Handy–Bessis bounds for the potential −0.5r + 2r² (three dimensions, ℓ = 1)

A particle in three dimensions has H = ½p² + V(r), with V = −0.5r + 2r² and ħ = m = 1. Its angular momentum is ℓ = 1. Bound the lowest level of this sector, E₀.

Bounds, including derived ones, are rounded outwards (lower ones down, upper ones up). Widths and widening factors come from the printed numbers.

The reduced radial function u obeys −0.5u″ + Uu = Eu, with U = r⁻² − 0.5r + 2r², and vanishes at the origin like r². The lowest state has no node, so μₜ = ∫rᵗ Gu dr, with G = r², are the moments of a positive measure. For a test function Gh, (H − E)Gh = GR with
  R = −0.5h″ − 2r⁻¹h′ + (2r² − 0.5r − E)h.
At E = E₀, ∫GRu dr = 0. Taking h = rᵗ gives
  2μₜ₊₂ − 0.5μₜ₊₁ − Eμₜ − 0.5t(t + 3)μₜ₋₂ = 0
With μ₀ = 1, in terms of E, μ₁ and μ₋₁,
  μ₂ = 0.5E + 0.25μ₁
  μ₃ = (2E + μ₁ + 8Eμ₁ + 16μ₋₁)/16
  μ₄ = (160 + 2E + 16E² + μ₁ + 16Eμ₁ + 16μ₋₁)/64
  μ₅ = (160 + 2E + 32E² + 1153μ₁ + 24Eμ₁ + 64E²μ₁ + 16μ₋₁ + 128Eμ₋₁)/256

Their Hankel matrix must be positive, also when weighted by r⁻¹. For instance,
  μ₂ − μ₁² = 0.5E + 0.25μ₁ − μ₁² ≥ 0
  μ₁μ₃ − μ₂² = −0.25E² − 0.125Eμ₁ + 0.5Eμ₁² + μ₁μ₋₁ ≥ 0
Where that fails, some h has R > 0, which the integral above forbids at E₀. At E = 3.4,
  h = r² − 4r + 4.4
  h′ = 2r − 4
  h″ = 2
  R = 2r⁴ − 8.5r³ + 7.4r² + 11.4r − 19.96 + 8r⁻¹
R is positive for r > 0, with minimum 0.30 at r ≈ 0.898. As h > 0 too, the local energy E + R/h exceeds E, and E₀ > 3.4 (Barta).
At E = 6.4,
  h = r⁴ − 6.6r³ + 13r² − 3r − 9.1
  h′ = 4r³ − 19.8r² + 26r − 3
  h″ = 12r² − 39.6r + 26
  R = 2r⁶ − 13.7r⁵ + 22.9r⁴ + 29.74r³ − 113.9r² + 83.15r − 6.76 + 6r⁻¹
R is positive for r > 0, with minimum 0.084 at r ≈ 1.70. Here h changes sign at r ≈ 1.95. Kept only where h < 0, so that hR < 0, the test function is a trial state of energy below E, so E₀ < 6.4.
The table has the best bounds found as more moments are used, each with an exactly checked h. Diagonalization guides the search for E. The interval's width is relative to the first excitation energy in this sector, E₁ − E₀ ≈ 3.84.

moments up to | matrix size | E₀ | width | seconds
r² | 2 | ≥ −0.1 | — | 0.05
r⁴ | 3 | ≥ 3.7 | — | 0.06
r⁶ | 4 | [4.03, 5.9] | 0.49 | 0.07
r⁸ | 5 | [4.30, 4.53] | 0.060 | 0.07
r¹⁰ | 6 | [4.447, 4.52] | 0.019 | 0.1
r¹² | 7 | [4.452, 4.468] | 0.0042 | 0.1
r¹⁴ | 8 | [4.4594, 4.4613] | 4.9×10⁻⁴ | 0.2
r¹⁶ | 9 | [4.46058, 4.46103] | 1.2×10⁻⁴ | 0.2
r²⁰ | 11 | [4.460644, 4.4606550] | 2.9×10⁻⁶ | 0.3
r²⁴ | 13 | [4.46065015, 4.46065053] | 9.9×10⁻⁸ | 0.4

With moments up to r⁸: leaving out the matrix weighted by r⁻¹ widens the interval to [2.3, 9.1], by a factor of 30. Any positive factor may multiply both the measure and the test function, which changes the recursion. With moments up to r⁸, and factors scaled to the diagonalized state's size:

factor | E₀ | width
exp(−r) | [4.436, 4.60] | 0.043
exp(−2r) | [4.39, 4.487] | 0.025
exp(−6r) | [4.40, 4.62] | 0.057
exp(−0.4r²) | [4.4560, 4.484] | 0.0073
exp(−r²) | ≤ 4.4614 | —
exp(−2r²) | ≤ 4.56 | —

With the factor exp(−0.4r²),
  R = −0.5h″ + (0.8r − 2r⁻¹)h′ + (1.68r² − 0.5r + 2 − E)h
  1.68μₜ₊₂ − 0.5μₜ₊₁ + [0.4(2t + 5) − E]μₜ − 0.5t(t + 3)μₜ₋₂ = 0
At E = 4.454,
  h = r⁶ − 8.3r⁵ + 23r⁴ − 15r³ − 24.3r² − 1.8r + 61.47
  h′ = 6r⁵ − 41.5r⁴ + 92r³ − 45r² − 48.6r − 1.8
  h″ = 30r⁴ − 166r³ + 276r² − 90r − 48.6
  R = 1.68r⁸ − 14.444r⁷ + 45.136r⁶ − 49.5318r⁵ − 43.166r⁴ + 175.936r³ − 197.0782r² + 107.2422r − 29.34738 + 3.6r⁻¹
R is positive for r > 0, with minimum 0.0074 at r ≈ 1.53. Also h > 0, so E₀ > 4.454.
At E = 4.49,
  h = r⁴ − 6.8r³ + 14.4r² − 5r − 10.43
  h′ = 4r³ − 20.4r² + 28.8r − 5
  h″ = 12r² − 40.8r + 28.8
  R = 1.68r⁶ − 11.924r⁵ + 28.302r⁴ − 14.988r³ − 41.8384r² + 74.865r − 46.0293 + 10r⁻¹
R is positive for r > 0, with minimum 0.0089 at r ≈ 0.693. Here h changes sign at r ≈ 2.56, so E₀ < 4.49.

moments up to | E₀ with this factor | width | seconds
r² | ≥ 1.9 | — | 0.04
r⁴ | [4.22, 6.4] | 0.57 | 0.06
r⁶ | [4.30, 4.484] | 0.048 | 0.09
r⁸ | [4.4560, 4.484] | 0.0073 | 0.1
r¹⁰ | [4.4588, 4.4617] | 7.6×10⁻⁴ | 0.1
r¹² | [4.46053, 4.46076] | 6.0×10⁻⁵ | 0.1
r¹⁴ | [4.4606461, 4.460666] | 5.2×10⁻⁶ | 0.1
r¹⁶ | [4.4606483, 4.46065062] | 6.0×10⁻⁷ | 0.2
r²⁰ | [4.46065042, 4.46065045] | 7.8×10⁻⁹ | 0.3

Perturbation theory about the Coulomb potential −4/r, whose lowest state is r² exp(−2r), multiplies that state by 1 + h₁ + h₂ + …, with
  h₁ = (48r − 15r² − 8r³)/24
  h₂ = (27585r² − 9180r³ − 2190r⁴ + 2976r⁵ + 640r⁶)/11520
Its partial sums, of the terms as rounded, compare with the best bounds on E₀ as follows.

order | energy term | sum | (sum − nearer bound)/(E₁ − E₀)
0 and 1 | 5.125 | 5.125 | 0.17
2 | −1017/256 ≈ −3.973 | 1.152 | −0.86
3 | 334915/8192 ≈ 40.883 | 42.035 | 9.8
4 | ≈ −673.236 | −631.201 | −170

Let E* be the lowest level for ℓ = 2. With test functions r³ exp(−0.4r²) h,
  R = −0.5h″ + (0.8r − 3r⁻¹)h′ + (1.68r² − 0.5r + 2.8 − E)h
  1.68μₜ₊₂ − 0.5μₜ₊₁ + [0.4(2t + 7) − E]μₜ − 0.5t(t + 5)μₜ₋₂ = 0
  μ₂ = (−140 + 50E + 25μ₁)/84
  μ₃ = (−3500 + 1250E − 14495μ₁ + 4200Eμ₁ + 12600μ₋₁)/7056
  μ₄ = (4969300 − 1480750E + 210000E² − 824375μ₁ + 210000Eμ₁ + 315000μ₋₁)/592704
At E = 6.1,
  h = r² − 5r + 6.54
  h′ = 2r − 5
  h″ = 2
  R = 1.68r⁴ − 8.9r³ + 11.7872r² + 9.23r − 28.582 + 15r⁻¹
R is positive for r > 0, with minimum 0.067 at r ≈ 1.16. Also h > 0, so E* > 6.1.
At E = 6.42,
  h = r⁴ − 6.8r³ + 14.3r² − 4.5r − 11
  h′ = 4r³ − 20.4r² + 28.6r − 4.5
  h″ = 12r² − 40.8r + 28.6
  R = 1.68r⁶ − 11.924r⁵ + 27.004r⁴ − 6.414r³ − 63.116r² + 99.79r − 60.28 + 13.5r⁻¹
R is positive for r > 0, with minimum 0.019 at r ≈ 1.39. Here h changes sign at r ≈ 2.53, so E* < 6.42.
Moments up to r²⁰ put E* in [6.35412468, 6.35412470], and E* − E₀ in [1.89347423, 1.89347428].